A ladder of bounds on the lowest ¹A₁, ³A₁ and ³B₂ levels of BH₂⁵⁺ (isosceles triangle with apex angle 120°, R = 2 bohr)

Two electrons move in the continuum around fixed nuclei: H(1) and H(2) are each a distance R from B, at an angle of 120°, where R = 2. In atomic units Ĥ = h₁ + h₂ + 1/r₁₂, with h = −∇²/2 − 1/r_H(1) − 5/r_B − 1/r_H(2). Energies omit the nuclear repulsion, 2·5/2 + 1/3.464 ≈ 5.289. The point group is C2v, with H(1) at (0, 1.73, −0.71), B at (0, 0, 0.29) and H(2) at (0, −1.73, −0.71). In each of the sectors ¹A₁ (totally symmetric), ³A₁ and ³B₂ (transforming like y), the levels are E₀ ≤ E₁ ≤ …, with each multiplet counted once. Enclose E₀.

Bounds are rounded outwards (lower ones and ρ down, upper ones up). Percentage gaps come from the printed numbers.

The simplest bound unites the centres. With the hydrogen-like g_A = −∇²/2 − 7/r_A, h = (1/7)g_H(1) + (5/7)g_B + (1/7)g_H(2), so dropping the repulsion and filling each g's shells gives at least −49 for singlets (1s²) and −30.625 for triplets (1s 2s). The states of h below −1.87 are counted by the eigenvalues above 1 of its Birman–Schwinger kernel. Expanding that in 1518 Sturmians, with a bound on the rest, shows that eigenvalue number 15 is at most 0.937, so there are only 14: 7×a₁ + 3×b₂ + 3×b₁ + a₂. Gaussian orbitals |i⟩ approximate those, and 7×a₁ + 4×b₂ + 3×b₁ + a₂ more, marked °, allow for correlation. Bounds on their residuals prove h ≥ Σ eᵢ|i⟩⟨i| − 1.87(1 − P), where P projects on all 29. These are the main ones used below, with their radius about the centre of charge, their mean inverse distance from each kind of centre (which shows where they sit) and their e:

orbital | √⟨r²⟩ | ⟨1/r_H(1)⟩ | ⟨1/r_B⟩ | e
1a₁ | 0.448 | 0.50 | 5.00 | −13.504
2a₁ | 1.13 | 0.60 | 1.21 | −4.288
1b₂ | 1.16 | 0.58 | 1.20 | −4.228
3a₁ | 1.3 | 0.43 | 1.28 | −3.978
2b₂ | 2.0 | 0.80 | 0.68 | −2.770
4a₁ | 2.0 | 0.79 | 0.67 | −2.691
5a₁ | 2.0 | 0.50 | 0.63 | −2.349
3b₂ | 2.3 | 0.43 | 0.61 | −2.187
4b₂° | 2.1 | 0.73 | 0.84 | −1.176

¹A₁ has 14·15/2 (a₁⊗a₁) + 7·8/2 (b₂⊗b₂) + 6·7/2 (b₁⊗b₁) + 2·3/2 (a₂⊗a₂) = 157 configurations. ³A₁ has 14·13/2 (a₁⊗a₁) + 7·6/2 (b₂⊗b₂) + 6·5/2 (b₁⊗b₁) + 2·1/2 (a₂⊗a₂) = 128 configurations. ³B₂ has 14·7 (a₁⊗b₂) + 6·2 (b₁⊗a₂) = 110 configurations. Without repulsion a configuration has its bare energy, the sum of its e. A state with an electron outside P is only known to lie above −13.504 − 1.87 = −15.374, a ceiling on every bound from these orbitals. Bazley's projection restores part of the repulsion: by Cauchy–Schwarz, 1/r₁₂ is at least the operator that is (Q r₁₂ Q)⁻¹ on a set Q of configurations and 0 elsewhere, so that replacement lowers every level.

Alone in Q, a configuration is lifted by 1/⟨r₁₂⟩, which is less than its true ⟨1/r₁₂⟩, while the others stay at their bare energies. The lowest few are:

sector | configuration | bare | ⟨r₁₂⟩ | bare + 1/⟨r₁₂⟩ | ⟨1/r₁₂⟩
¹A₁ | (1a₁)² | −13.504 − 13.504 = −27.008 | 0.4374 | −24.72 | 3.13
¹A₁ | 1a₁ 2a₁ | −13.504 − 4.288 = −17.792 | 1.171 | −16.94 | 1.19
¹A₁ | 1a₁ 3a₁ | −13.504 − 3.978 = −17.482 | 1.092 | −16.57 | 1.26
¹A₁ | 1a₁ 4a₁ | −13.504 − 2.691 = −16.195 | 1.992 | −15.69 | 0.658
³A₁ | 1a₁ 2a₁ | −13.504 − 4.288 = −17.792 | 1.204 | −16.96 | 0.999
³A₁ | 1a₁ 3a₁ | −13.504 − 3.978 = −17.482 | 1.132 | −16.60 | 1.06
³A₁ | 1a₁ 4a₁ | −13.504 − 2.691 = −16.195 | 1.998 | −15.69 | 0.608
³A₁ | 1a₁ 5a₁ | −13.504 − 2.349 = −15.853 | 2.029 | −15.36 | 0.604
³B₂ | 1a₁ 1b₂ | −13.504 − 4.228 = −17.732 | 1.122 | −16.84 | 1.09
³B₂ | 1a₁ 2b₂ | −13.504 − 2.770 = −16.274 | 1.951 | −15.76 | 0.643
³B₂ | 1a₁ 3b₂ | −13.504 − 2.187 = −15.691 | 2.102 | −15.22 | 0.588
³B₂ | 1a₁ 4b₂° | −13.504 − 1.176 = −14.680 | 1.917 | −14.16 | 0.783

With Q made of all configurations of the lowest orbitals (13 s in all), each sector's first two levels are bounded as follows:

orbitals | size of Q in ¹A₁ | E₀ ≥ | E₁ ≥ | size of Q in ³A₁ | E₀ ≥ | E₁ ≥ | size of Q in ³B₂ | E₀ ≥ | E₁ ≥
1 | 1 | −24.722 | −17.792 | 0 | −17.792 | −17.482 | 0 | −17.732 | −16.274
2 | 3 | −24.687 | −17.482 | 1 | −17.482 | −16.962 | 0 | −17.732 | −16.274
3 | 4 | −24.685 | −17.482 | 1 | −17.482 | −16.962 | 2 | −16.838 | −16.274
4 | 5 | −24.683 | −17.482 | 1 | −17.482 | −16.962 | 2 | −16.838 | −16.274
6 | 10 | −24.654 | −16.919 | 4 | −16.967 | −16.577 | 6 | −16.812 | −15.714
9 | 20 | −24.640 | −16.886 | 11 | −16.941 | −16.570 | 11 | −16.811 | −15.713
14 | 41 | −24.627 | −16.875 | 27 | −16.933 | −16.544 | 24 | −16.796 | −15.713
21 | 92 | −24.548 | −16.831 | 71 | −16.902 | −16.504 | 59 | −16.766 | −15.669
29 | 157 | −24.232 | −16.771 | 128 | −16.878 | −16.469 | 110 | −16.736 | −15.645

For a normalized ψ of K symmetrized correlated Gaussians, λ = ⟨Ĥ⟩ is an upper bound and r = (Ĥ − λ)ψ is the residual. If λ < ρ ≤ E₁, then (Ĥ − E₀)(Ĥ − ρ) ≥ 0, which gives Temple's E₀ ≥ λ − ‖r‖²/(ρ − λ). Even with half its kinetic energy, h is certified to stay above −29. So with T the electrons' kinetic energy and any s > 0, Ĥ + c ≥ (T + s)/2 for c = 58 + s/2. Dividing the product by Ĥ + c discounts the residual's short wavelengths, and gives the weighted bound E₀ ≥ λ − μ(ρ + c)/(ρ − λ) for a certified μ ≥ 2⟨r|(T + s)⁻¹|r⟩. Both norms are rounded up far enough to cover the rounding of λ.

¹A₁ has ρ = −16.771, s = 20 and c = 68:

K | λ | ‖r‖² | μ | Temple's bound | weighted bound | seconds
1 | −21.811 | 339 | 3.73 | −89.1 | −59.725 | 0.08
2 | −23.505 | 299 | 1.10 | −68.0 | −31.874 | 0.1
4 | −23.913 | 187 | 0.260 | −50.1 | −25.778 | 0.2
8 | −24.018 | 97.7 | 0.0328 | −37.5 | −24.250 | 0.5
16 | −24.0307 | 30.2 | 0.00225 | −28.20 | −24.0466 | 1
32 | −24.031600 | 9.94 | 0.000113 | −25.41 | −24.032398 | 2.5
64 | −24.0316412 | 4.36 | 6.29×10⁻⁶ | −24.633 | −24.0316856 | 6.5

In the last row ρ − λ = 7.2606412, so the weighted bound subtracts 6.29×10⁻⁶·51.229/7.2606412 ≤ 0.0000444.

³A₁ has ρ = −16.469, s = 20 and c = 68:

K | λ | ‖r‖² | μ | Temple's bound | weighted bound | seconds
4 | −16.774 | 88.1 | 0.0726 | −305.7 | −29.041 | 0.2
8 | −16.826 | 63.2 | 0.0465 | −193.9 | −23.539 | 0.4
16 | −16.859 | 38.7 | 0.0136 | −116.1 | −18.656 | 1.1
32 | −16.866 | 19.7 | 0.00205 | −66.5 | −17.133 | 2.4
64 | −16.8678 | 7.05 | 0.000177 | −34.6 | −16.8907 | 6.4
128 | −16.86796 | 3.37 | 1.70×10⁻⁵ | −25.32 | −16.87016 | 19
256 | −16.867974 | 2.71 | 5.25×10⁻⁶ | −23.67 | −16.868653 | 65

In the last row ρ − λ = 0.398974, so the weighted bound subtracts 5.25×10⁻⁶·51.531/0.398974 ≤ 0.000679.

³B₂ has ρ = −15.645, s = 20 and c = 68:

K | λ | ‖r‖² | μ | Temple's bound | weighted bound | seconds
2 | −16.171 | 178 | 0.803 | −354.6 | −96.097 | 0.1
4 | −16.565 | 128 | 0.241 | −155.7 | −30.280 | 0.2
8 | −16.681 | 55.2 | 0.0584 | −70.0 | −19.633 | 0.4
16 | −16.719 | 32.1 | 0.00918 | −46.7 | −17.167 | 0.9
32 | −16.7236 | 15.6 | 0.00124 | −31.2 | −16.7838 | 2.3
64 | −16.72416 | 5.18 | 7.48×10⁻⁵ | −21.53 | −16.72779 | 5.8
128 | −16.724190 | 2.95 | 1.20×10⁻⁵ | −19.46 | −16.724773 | 19

In the last row ρ − λ = 1.079190, so the weighted bound subtracts 1.20×10⁻⁵·52.355/1.079190 ≤ 0.000583.

Here are the lower bounds together. In brackets is each one's gap to the best upper bound, relative to the ionization energy (the ion's ground energy, from a separate trial function, less this level's upper bound: −13.500 + 24.031 = 10.531 for ¹A₁, −13.500 + 16.867 = 3.367 for ³A₁, −13.500 + 16.724 = 3.224 for ³B₂).

method | ¹A₁ | ³A₁ | ³B₂
united centres | −49 (237%) | −30.625 (409%) | −30.625 (431%)
bare | −27.008 (28%) | −17.792 (27%) | −17.732 (31%)
Bazley, one configuration | −24.722 (6.6%) | −17.482 (18%) | −16.841 (3.6%)
Bazley, 29 orbitals | −24.232 (1.9%) | −16.878 (0.30%) | −16.736 (0.37%)
Temple | −24.633 (5.7%) | −23.67 (202%) | −19.46 (85%)
weighted | −24.0316856 (0.00042%) | −16.868653 (0.020%) | −16.724773 (0.018%)
E₀ ∈ | [−24.0316856, −24.0316412] | [−16.868653, −16.867974] | [−16.724773, −16.724190]

³A₁ − ¹A₁ is in [7.1629882, 7.1637116], and the first row whose bound on ³A₁ proves that order is "bare". ³B₂ − ¹A₁ is in [7.3068682, 7.3074956], and the first row whose bound on ³B₂ proves that order is "bare". Adding at least 5.288 for the centres puts ¹A₁ above −18.744, at least 3.228 above separated ground-state B³⁺ + H⁺ + H⁺ (at most −(5 − 5/16)² ≤ −21.972, by a screened 1s² trial function). Adding at least 5.288 for the centres puts ³A₁ above −11.581, at least 1.419 above separated ground-state B⁴⁺ + H + H⁺ (−25/2 − 1/2 = −13). The lowest triplet is ³A₁, as the same methods give ³B₂ ≥ −16.724773, ³B₁ ≥ −16.514 and at least −15.374 in every other sector. The last trial functions have these means, which are not bounds (Σ runs over the electrons, and equivalent centres are averaged):

state | kinetic energy | r₁₂ | 1/r₁₂ | Σ1/r_H(1) | Σ1/r_B
¹A₁ | 22.029 | 0.482 | 2.814 | 1.001 | 9.375
³A₁ | 14.593 | 1.40 | 0.848 | 1.126 | 6.011
³B₂ | 14.399 | 1.34 | 0.913 | 1.129 | 5.956